From DQG towards DQG+T1+T2, one inequality at a time: formaldazine (H₂CNNCH₂), (6e, 6o)

The model geometry is C2, with these bond lengths in Å: C1–N1, C2–N2 1.26; N1–N2 1.27; C1–H1, C2–H3 1.09; C1–H2, C2–H4 1.08. Angles: N2–N1–C1 132°, H1–C1–N1 124°, H2–C1–N1 118°. Dihedrals: C2–N2–N1–C1 102°, N2–N1–C1–H1 −10°, H2–C1–N1–N2 169°. H is the Coulomb Hamiltonian of 6 electrons in the 6 natural orbitals of a ¹A CASSCF/cc-pVDZ solution, with 12 inner orbitals (6 a, 6 b) kept full. This finite model is defined by its integrals in double precision, and its lower bounds say nothing about the continuum.

Orbitals (C2 labels; main atomic weights):
1 (a): σ(N1–N2); N 2p 83%, N 2s 14%
2 (a): π(C–N); N 2p 50%, C 2p 48%
3 (b): π(C–N); C 2p 50%, N 2p 49%
4 (a): π*(C–N, N–N); C 2p 50%, N 2p 48%
5 (b): π*(C–N, N–N); C 2p 50%, N 2p 49%
6 (b): σ*(N1–N2); N 2p 60%, N 2s 34%

The determinant Φ with occupations |222000⟩ lies at −186.8775 hartree. E is H's lowest singlet eigenvalue, in millihartree (mEh) from there, and −E will be called the correlation energy. Starting from the DQG lower bound, how much does each short violated inequality of type T1 or T2 buy?

Energy bounds are rounded outwards (lower ones down, upper ones up). The gaps and percentages that follow come from the printed numbers.

⟨H⟩ is linear in the one- and two-electron density matrices (the moments), so its minimum under conditions that every state obeys is a lower bound, here certified in interval arithmetic. The minimizing moments are called the optimum. With annihilators a, occupations n = a†a and their total N, ⟨B†B⟩ ≥ 0 for any linear combination B of monomials aa (D), a†a† (Q) or a†a (G). For aaa (T1) or a†aa (T2), the three-electron terms cancel in ⟨B†B + BB†⟩ ≥ 0. The moments are spin-invariant, and obey the sum rules ⟨X(N − 6)⟩ = ⟨XS_z⟩ = 0 for X = 1 or a†a.

Full CI (92 ¹A functions) gives a state Ψ with the leading weights |222000⟩ 0.913, |211110⟩ 0.038, |220020⟩ 0.011, |202200⟩ 0.011, |220200⟩ 0.0085, |202020⟩ 0.0073 and occupations 1.984, 1.920, 1.918, 0.082, 0.081, 0.016. Ψ proves E ≤ −87.7022 and is numerically exact, so a lower bound's gap to that is its own slack. DQG gives E ≥ −91.60, a gap of 4.4% of the correlation energy, and DQG+T1+T2 gives E ≥ −87.7945 (0.11%, in 1.2 s). Each step below finds a few monomials that expose a violation in the last optimum, imposes the condition on all their combinations (a small block of its matrix), and minimizes again. Progress is given as a share of the way from DQG to DQG+T1+T2. Moments are uncertified, and those of the DQG optimum include the occupations 1.982, 1.918, 1.915, 0.085, 0.083, 0.018.

Step 1. The optimum violates T2 on orbitals 1 [σ(N1–N2)], 2 [π(C–N)], 5 [π*(C–N, N–N)] and 6 [σ*(N1–N2)]. Take B₁ = a†₂↓a₅↑a₁↑ and B₂ = a†₁↓a₆↑a₁↑ (braces are anticommutators).
rounded mean of | Ψ | DQG
{B₁†, B₁} = n₁↑(1−n₂↓)n₅↑ + (1−n₁↑)n₂↓(1−n₅↑) = n₂↓ − n₁↑n₂↓ + n₁↑n₅↑ − n₂↓n₅↑ | 0.0263 | 0.0213
{B₂†, B₂} = n₁↑(1−n₁↓)n₆↑ + (1−n₁↑)n₁↓(1−n₆↑) | 0.0008 | 0.0002
{B₁†, B₂} = −[n₁↑ + (1−n₁↑)]a†₁↓a†₅↑a₆↑a₂↓ = −a†₁↓a†₅↑a₆↑a₂↓ | 0.0036 | 0.0068
In the last column the cross term's size exceeds the Cauchy–Schwarz limit √(0.0213×0.0002) = 0.0021. For B = B₁ − 3B₂, ⟨B†B + BB†⟩ = 0.0213 + 9×0.0002 − 6×0.0068 = −0.0177, against 0.0119 in Ψ. Then E ≥ −91.19, up by 0.41, and 11% of the way.

Step 2. The optimum violates T1 on orbitals 3 [π(C–N)] and 4, 5 [π*(C–N, N–N)]. Take B₁ = a₅↑a₄↓a₄↑ and B₂ = a₅↑a₃↓a₃↑.
rounded mean of | Ψ | after step 1
{B₁†, B₁} = n₄↑n₄↓n₅↑ + (1−n₄↑)(1−n₄↓)(1−n₅↑) = 1 − n₄↑ − n₄↓ − n₅↑ + n₄↑n₄↓ + n₄↑n₅↑ + n₄↓n₅↑ | 0.921 | 0.954
{B₂†, B₂} = n₃↑n₃↓n₅↑ + (1−n₃↑)(1−n₃↓)(1−n₅↑) | 0.017 | 0.003
{B₁†, B₂} = [n₅↑ + (1−n₅↑)]a†₄↑a†₄↓a₃↓a₃↑ = a†₄↑a†₄↓a₃↓a₃↑ | −0.092 | −0.082
In the last column the cross term's size exceeds the Cauchy–Schwarz limit √(0.954×0.003) = 0.053. For B = B₁ + 8B₂, ⟨B†B + BB†⟩ = 0.954 + 64×0.003 − 16×0.082 = −0.166, against 0.537 in Ψ. Then E ≥ −91.17, up by 0.02, and 11% of the way.

Step 3. The optimum violates T1 on orbitals 2, 3 [π(C–N)] and 5 [π*(C–N, N–N)]. Take B₁ = a₅↑a₂↓a₂↑ and B₂ = a₅↑a₃↓a₃↑.
rounded mean of | Ψ | after step 2
{B₁†, B₁} = n₂↑n₂↓n₅↑ + (1−n₂↑)(1−n₂↓)(1−n₅↑) = 1 − n₂↑ − n₂↓ − n₅↑ + n₂↑n₂↓ + n₂↑n₅↑ + n₂↓n₅↑ | 0.0226 | 0.0212
{B₂†, B₂} = n₃↑n₃↓n₅↑ + (1−n₃↑)(1−n₃↓)(1−n₅↑) | 0.0170 | 0.0076
{B₁†, B₂} = [n₅↑ + (1−n₅↑)]a†₂↑a†₂↓a₃↓a₃↑ = a†₂↑a†₂↓a₃↓a₃↑ | 0.0189 | 0.0151
In the last column the cross term's size exceeds the Cauchy–Schwarz limit √(0.0212×0.0076) = 0.0127. For B = B₁ − 2B₂, ⟨B†B + BB†⟩ = 0.0212 + 4×0.0076 − 4×0.0151 = −0.0088, against 0.0150 in Ψ. Then E ≥ −91.14, up by 0.03, and 12% of the way.

Step 4. The optimum violates T2 on orbitals 1 [σ(N1–N2)], 3 [π(C–N)], 4 [π*(C–N, N–N)] and 6 [σ*(N1–N2)]. Take B₁ = a†₄↓a₆↑a₃↑ and B₂ = a†₆↓a₆↑a₁↑.
rounded mean of | Ψ | after step 3
{B₁†, B₁} = n₃↑(1−n₄↓)n₆↑ + (1−n₃↑)n₄↓(1−n₆↑) = n₄↓ − n₃↑n₄↓ + n₃↑n₆↑ − n₄↓n₆↑ | 0.0276 | 0.0307
{B₂†, B₂} = n₁↑n₆↑(1−n₆↓) + (1−n₁↑)(1−n₆↑)n₆↓ | 0.0008 | −0.0001
{B₁†, B₂} = −[n₆↑ + (1−n₆↑)]a†₃↑a†₆↓a₄↓a₁↑ = −a†₃↑a†₆↓a₄↓a₁↑ | −0.0036 | −0.0070
The last column's −0.0001 for B₂ is already impossible, and the cross term makes it worse. For B = B₁ + 3B₂, ⟨B†B + BB†⟩ = 0.0307 − 9×0.0001 − 6×0.0070 = −0.0122, against 0.0132 in Ψ. Then E ≥ −90.60, up by 0.54, and 26% of the way.

Step 5. The optimum violates T2 on orbitals 2, 3 [π(C–N)] and 4, 5 [π*(C–N, N–N)]. Take B₁ = a†₂↓a₅↑a₄↑ and B₂ = a†₅↓a₅↑a₃↑.
rounded mean of | Ψ | after step 4
{B₁†, B₁} = (1−n₂↓)n₄↑n₅↑ + n₂↓(1−n₄↑)(1−n₅↑) = n₂↓ − n₂↓n₄↑ − n₂↓n₅↑ + n₄↑n₅↑ | 0.9212 | 0.9574
{B₂†, B₂} = n₃↑n₅↑(1−n₅↓) + (1−n₃↑)(1−n₅↑)n₅↓ | 0.0171 | 0.0054
{B₁†, B₂} = [n₅↑ + (1−n₅↑)]a†₄↑a†₅↓a₃↑a₂↓ = a†₄↑a†₅↓a₃↑a₂↓ | −0.0900 | −0.0859
In the last column the cross term's size exceeds the Cauchy–Schwarz limit √(0.9574×0.0054) = 0.0719. For B = B₁ + 9B₂, ⟨B†B + BB†⟩ = 0.9574 + 81×0.0054 − 18×0.0859 = −0.1514, against 0.6863 in Ψ. Then E ≥ −90.59, up by 0.01, and 27% of the way.

Step 6. The optimum violates T1 on orbitals 1 [σ(N1–N2)], 2, 3 [π(C–N)] and 5 [π*(C–N, N–N)]. Take B₁ = a₅↑a₃↑a₁↑ and B₂ = a₅↑a₃↑a₂↑.
rounded mean of | Ψ | after step 5
{B₁†, B₁} = n₁↑n₃↑n₅↑ + (1−n₁↑)(1−n₃↑)(1−n₅↑) = 1 − n₁↑ − n₃↑ − n₅↑ + n₁↑n₃↑ + n₁↑n₅↑ + n₃↑n₅↑ | 0.0161 | 0.0078
{B₂†, B₂} = n₂↑n₃↑n₅↑ + (1−n₂↑)(1−n₃↑)(1−n₅↑) | 0.0004 | −0.0004
{B₁†, B₂} = [n₃↑n₅↑ − (1−n₃↑)(1−n₅↑)]a†₁↑a₂↑ = −(1 − n₃↑ − n₅↑)a†₁↑a₂↑ | −0.0010 | −0.0030
The last column's −0.0004 for B₂ is already impossible, and the cross term makes it worse. For B = B₁ + 2B₂, ⟨B†B + BB†⟩ = 0.0078 − 4×0.0004 − 4×0.0030 = −0.0058, against 0.0137 in Ψ. Then E ≥ −90.56, up by 0.03, and 27% of the way.

Step 7. The optimum violates T2 on orbitals 2, 3 [π(C–N)] and 4, 5 [π*(C–N, N–N)]. Take B₁ = a†₃↓a₅↑a₄↑ and B₂ = a†₄↓a₄↑a₂↑.
rounded mean of | Ψ | after step 6
{B₁†, B₁} = (1−n₃↓)n₄↑n₅↑ + n₃↓(1−n₄↑)(1−n₅↑) = n₃↓ − n₃↓n₄↑ − n₃↓n₅↑ + n₄↑n₅↑ | 0.9213 | 0.9554
{B₂†, B₂} = n₂↑n₄↑(1−n₄↓) + (1−n₂↑)(1−n₄↑)n₄↓ | 0.0169 | 0.0067
{B₁†, B₂} = −[n₄↑ + (1−n₄↑)]a†₄↓a†₅↑a₃↓a₂↑ = −a†₄↓a†₅↑a₃↓a₂↑ | 0.0900 | 0.0879
In the last column the cross term's size exceeds the Cauchy–Schwarz limit √(0.9554×0.0067) = 0.0800. For B = B₁ − 9B₂, ⟨B†B + BB†⟩ = 0.9554 + 81×0.0067 − 18×0.0879 = −0.0841, against 0.6702 in Ψ. Then E ≥ −90.55, up by 0.01, and 28% of the way.

Step 8. The optimum violates T1 on orbitals 1 [σ(N1–N2)], 2 [π(C–N)] and 6 [σ*(N1–N2)]. Take B₁ = a₆↑a₂↓a₂↑ and B₂ = a₆↑a₁↓a₁↑.
rounded mean of | Ψ | after step 7
{B₁†, B₁} = n₂↑n₂↓n₆↑ + (1−n₂↑)(1−n₂↓)(1−n₆↑) = 1 − n₂↑ − n₂↓ − n₆↑ + n₂↑n₂↓ + n₂↑n₆↑ + n₂↓n₆↑ | 0.0267 | 0.0351
{B₂†, B₂} = n₁↑n₁↓n₆↑ + (1−n₁↑)(1−n₁↓)(1−n₆↑) | 0.0003 | 0.0001
{B₁†, B₂} = [n₆↑ + (1−n₆↑)]a†₂↑a†₂↓a₁↓a₁↑ = a†₂↑a†₂↓a₁↓a₁↑ | 0.0017 | 0.0059
In the last column the cross term's size exceeds the Cauchy–Schwarz limit √(0.0351×0.0001) = 0.0019. For B = B₁ − 4B₂, ⟨B†B + BB†⟩ = 0.0351 + 16×0.0001 − 8×0.0059 = −0.0105, against 0.0179 in Ψ. Then E ≥ −90.43, up by 0.12, and 31% of the way.

Some later steps, taken in the same way:
step | type | the block's lowest eigenvalue | E ≥ | of the way | gap over −E
10 | T1 | −0.0012 | −90.40 | 32% | 3.1%
15 | T1 | −0.00061 | −90.27 | 35% | 2.9%
20 | T1 | −0.00070 | −90.24 | 36% | 2.9%
30 | T1 | −0.00042 | −90.09 | 40% | 2.7%
40 | T1 | −0.00050 | −89.81 | 47% | 2.4%

At step 10, withdrawing the block of step 1, 2, 3, 4, 5, 6, 7 or 8 would cost 0.86, 0.02, 0.01, 0.39, under 0.01, 0.01, under 0.01 or 0.14 mEh. After step 40, the whole matrices still have an eigenvalue of −0.0023 in T1 and −0.012 in T2.